Magnetization steps of spins 1/2 on a 16-site fragment of the simple cubic lattice

All 16 sites have spin s = 1/2. H = Σ J Sᵢ·Sⱼ over 21 bonds:
J = 1 on 1–2, 1–5, 2–6, 3–4, 3–11, 4–12, 5–6, 5–13, 6–7, 6–9, 6–14, 7–8, 7–10, 8–11, 9–10, 10–11, 11–12, 11–15, 12–16, 13–14, 15–16
Bound the lowest energy E(S) of each total spin. With M the total Sᶻ, which M are provably the ground state's in H − hM?

Bounds on E(S) are rounded outwards (lower ones down, upper ones up), and the largest ε is rounded up. Gaps, steps and percentages come from the printed numbers.

The polarized state has E(8) = 21×0.25 = 5.25. A magnon Σ uᵢS⁻ᵢ lowers this by ε if εuᵢ = Σⱼ J sⱼ(uᵢ − uⱼ). Here Σⱼ J sⱼ is 1 on {1,2,3,4,8,9,13,14,15,16}, 1.5 on {5,7,10,12} and 2.5 on {6,11}, which leads to ε(ε − 1/2)²(ε − 3/2)³(ε⁴ − (13/2)ε³ + (55/4)ε² − (87/8)ε + 5/2)(ε⁶ − 9ε⁵ + (61/2)ε⁴ − 49ε³ + (607/16)ε² − (195/16)ε + 25/32) = 0. The largest ε is just under 3.3246. Magnons are bosons whose hard cores and SᶻSᶻ repulsion (J > 0) only raise the energy, so E(8 − k) ≥ 5.25 − 3.3246k, and ε is the saturation field.

For S = 6, split H − (41/12)M into solvable pieces, whose minima add up to a lower bound. S(A) sums the spins on the sites A, and a ⊗ b → c gives the sizes of two spins and of their sum. M′ is a piece's own M:
  S₁·S₂ − (5/4)M′ is least at 1/2 ⊗ 1/2 → 1: 1/4 − (5/4)×1 = −1; likewise S₃·S₄, S₁₃·S₁₄ and S₁₅·S₁₆
  (1/9) S₆·S₇ − (1/9)M′ is least at 1/2 ⊗ 1/2 → 0: (1/9)×(−3/4) − (1/9)×0 = −1/12; likewise S₁₀·S₁₁
  (1/2) S₇·S₈ − (1/2)M′ is least at 1/2 ⊗ 1/2 → 0: (1/2)×(−3/4) − (1/2)×0 = −3/8; likewise S₉·S₁₀
  S₅·S(1,13) − (3/2)M′ is least at 1/2 ⊗ 1 → 1/2: −1 − (3/2)×(1/2) = −7/4; likewise S₁₂·S(4,16)
  (1/9) S₆·S(2,7) − (1/6)M′ is least at 1/2 ⊗ 1 → 1/2: (1/9)×(−1) − (1/6)×(1/2) = −7/36; likewise S₆·S(7,14), S₁₁·S(3,10) and S₁₁·S(10,15)
  (5/9) S₆·S(5,7) − (29/36)M′ is least at 1/2 ⊗ 1 → 1/2: (5/9)×(−1) − (29/36)×(1/2) = −23/24; likewise S₁₁·S(10,12)
  (1/9) S₆·S(7,9) − (1/6)M′ is least at 1/2 ⊗ 1 → 1/2: (1/9)×(−1) − (1/6)×(1/2) = −7/36; likewise S₁₁·S(8,10)
  (4/9) S₆·S(2,9,14) − (8/9)M′ is least at 1/2 ⊗ 3/2 → 1: (4/9)×(−5/4) − (8/9)×1 = −13/9; likewise S₁₁·S(3,8,15)
  (4/9) S₆·S(2,5,9,14) − (10/9)M′ is least at 1/2 ⊗ 2 → 3/2: (4/9)×(−3/2) − (10/9)×(3/2) = −7/3; likewise S₁₁·S(3,8,12,15)
  (1/2) S₇·S(8,10) − (3/4)M′ is least at 1/2 ⊗ 1 → 1/2: (1/2)×(−1) − (3/4)×(1/2) = −7/8; likewise S₁₀·S(7,9)
Bonds in several pieces get their full J: 2×4/9 + 1/9 = 1 on 2–6, 6–9; 5/9 + 4/9 = 1 on 5–6; 5/9 + 4×1/9 = 1 on 6–7; 2×1/2 = 1 on 7–8, 7–10 (and bonds equivalent by symmetry). The pieces' fields total 3/2 + 5/4 = 11/4 on 1, 4, 13, 16; 5/4 + 10/9 + 8/9 + 1/6 = 41/12 on 2, 3, 14, 15; 3/2 + 10/9 + 29/36 = 41/12 on 5, 12; 10/9 + 8/9 + 29/36 + 3×1/6 + 1/9 = 41/12 on 6, 11; 29/36 + 2×3/4 + 1/2 + 3×1/6 + 1/9 = 41/12 on 7, 10; 10/9 + 8/9 + 3/4 + 1/2 + 1/6 = 41/12 on 8, 9. The field missing on single spins costs at most 4×(2/3)×(1/2) = 4/3. The sum is −4×1 − 2×1/12 − 2×3/8 − 2×7/4 − 4×7/36 − 2×23/24 − 2×7/36 − 2×13/9 − 2×7/3 − 2×7/8 − 4/3 = −797/36, so at M = S, E(S) ≥ −797/36 + (41/12)S.

A moment bound minimizes ⟨H⟩ requiring only ⟨O†O⟩ ≥ 0 for spin polynomials O of a given degree, and that S² acts as S(S+1) in the moments used. From degree 2 it also uses two facts about a sector's lowest state: ⟨[H, Sᵢ·Sⱼ×Sₖ]⟩ = 0, and ⟨[O, [H, O]]⟩ ≥ 0 for O = Σ c Sᵢ·Sⱼ. At S = 6 the sizes are 39 (<0.1 s) and 1195 (3 s) moments. Certified bounds on E(S), with the pieces retuned for each S:
S | multiplets | magnons ≥ | pieces ≥ | degree 1 ≥ | degree 2 ≥ | trial ≤
7 | 15 | 1.925 | 1.805 | −8.269 | 1.925 | 1.926
6 | 104 | −1.400 | −1.639 | −10.245 | −1.227 | −1.210
5 | 440 | −4.724 | −4.250 | −11.891 | −3.197 | −3.057
4 | 1260 | −8.049 | −6.161 | −13.228 | −4.918 | −4.730
3 | 2548 | −11.373 | −7.748 | −14.272 | −6.301 | −6.126
2 | 3640 | −14.698 | −8.875 | −15.032 | −7.366 | −7.160
1 | 3432 | −18.023 | −9.250 | −15.518 | −8.101 | −8.013
0 | 1430 | −21.347 | −9.250 | −15.751 | −8.393 | −8.378

Relative to the spectrum's width, about 5.25 + 8.378 = 13.628, the worst gaps to the trial energies are 95.2% for magnons (at S = 0), 13% for pieces (at S = 2), 75% for degree 1 (at S = 7) and 1.5% for degree 2 (at S = 2).

M = S is lowest wherever its trial energy − hS is below the lower bound − hS′ of every other spin S′. That proves these steps below saturation:
  M = 0 between h = 0 and −8.101 + 8.378 = 0.277
  M = 1 between h = −8.013 + 8.393 = 0.38 and −7.366 + 8.013 = 0.647
  M = 6 between h = −1.21 + 3.197 = 1.987 and 1.925 + 1.21 = 3.135
  M = 7 between h = 1.926 + 1.227 = 3.153 and 5.25 − 1.926 = 3.324
The widest of these, at 3/4 of the full M, spans 35% of the saturation field. The table leaves M = 2, 3, 4 and 5 undecided. The graph is bipartite, so Lieb–Mattis gives S = 0 at h = 0 without any numerics.